Shooting with a truncated series for a quadratic-plus-sextic potential in three dimensions

(a) A particle in three dimensions has H = −∇² + V with V = r⁶ − r²/4 (ħ²/2m = 1). E₀ is its lowest energy. Enclose E₀ with a few terms of a Taylor series.
(b) As in (a), with V = r⁶ − r².

(a) The ground state has no node, so work among radial states. Here ∇²ψ = ψ″ + 2ψ′/r, with weight r².

Solve (H − E)Pφ = 0 by a series P = Σcₙrⁿ with c₀ = 1, and cut it off, leaving (H − E)Pφ = Rφ. If P > 0 and R ≥ 0, Barta's inequality gives E₀ ≥ E. If R ≤ 0 up to a first zero of P, then Pφ cut off there is a trial state, and E₀ ≤ E.

With E = 3 and φ = e^(−5r²/4), n(n + 1)cₙ = (5n − 11/2)cₙ₋₂ − (13/2)cₙ₋₄ + cₙ₋₈. So c₂ = (9/2)/6 = 3/4 and c₄ = (87/8 − 13/2)/20 = 7/32. Stopping there,
  P = 7r⁴/32 + 3r²/4 + 1 > 0
  R = 7r¹⁰/32 + 3r⁸/4 − 27r⁶/64 + 31r⁴/64 = (729/7936)r⁴(r² − 62/27)² + 7r¹⁰/32 + 5223r⁸/7936 ≥ 0
so E₀ ≥ 3.

With E = 9/2 and φ = e^(−5r²/4), n(n + 1)cₙ = (5n − 7)cₙ₋₂ − (13/2)cₙ₋₄ + cₙ₋₈. So c₂ = 3/6 = 1/2, c₄ = (13/2 − 13/2)/20 = 0 and c₆ = (−13/4)/42 = −13/168. Stopping there,
  P(2) = 1 + 2 − 104/21 < 0
  −R = 13r¹²/168 − 337r⁸/336 + 87r⁶/56 = r⁶(r² − 2)²(13r²/168 + 13/42) + r⁶(53/168 − 25r²/336) ≥ 0 up to r = 2
so E₀ ≤ 9/2 = 4.5.

So 3.00 ≤ E₀ ≤ 4.50, a gap of 36% of the zero-point energy (4.21). Numerically (uncertified) E₀ ≈ 4.158. On the same scale the lower bound misses it by 28%, and the upper by 8.1%.

(b) With E = 3 and φ = e^(−r²/2), n(n + 1)cₙ = (2n − 4)cₙ₋₂ − 2cₙ₋₄ + cₙ₋₈. So c₂ = 0/6 = 0, c₄ = (−2)/20 = −1/10, c₆ = (−4/5)/42 = −2/105 and c₈ = (−8/35 + 1/5 + 1)/72 = 17/1260. Stopping there,
  P = 17r⁸/1260 − 2r⁶/105 − r⁴/10 + 1 = (r² − 3)²(17r⁴/1260 + 13r²/210 + 1/9) + 7r⁴/180 + 23r²/210 > 0
  R = 17r¹⁴/1260 − 2r¹²/105 − 8r¹⁰/63 + 16r⁸/63 = (17/1260)r¹⁰(r² − 2)² + (11/315)r⁸(r² − 57/22)² + 271r⁸/13860 ≥ 0
so E₀ ≥ 3.

With E = 4 and φ = e^(−5r²/4), n(n + 1)cₙ = (5n − 13/2)cₙ₋₂ − (29/4)cₙ₋₄ + cₙ₋₈. So c₂ = (7/2)/6 = 7/12, c₄ = (63/8 − 29/4)/20 = 1/32 and c₆ = (47/64 − 203/48)/42 = −671/8064. Stopping there,
  P(2) = 1 + 7/3 + 1/2 − 671/126 < 0
  −R = 671r¹²/8064 − r¹⁰/32 − 38275r⁸/32256 + 32483r⁶/16128 = (671/8064)r⁸(r² − 2)² + (19/63)r⁶(r² − 5/2)² + r⁶(2083/16128 − 53r²/4608) ≥ 0 up to r = 2
so E₀ ≤ 4.

So 3.00 ≤ E₀ ≤ 4.00, a gap of 25% of the zero-point energy (3.98). Numerically (uncertified) E₀ ≈ 3.595. On the same scale the lower bound misses it by 15%, and the upper by 10%.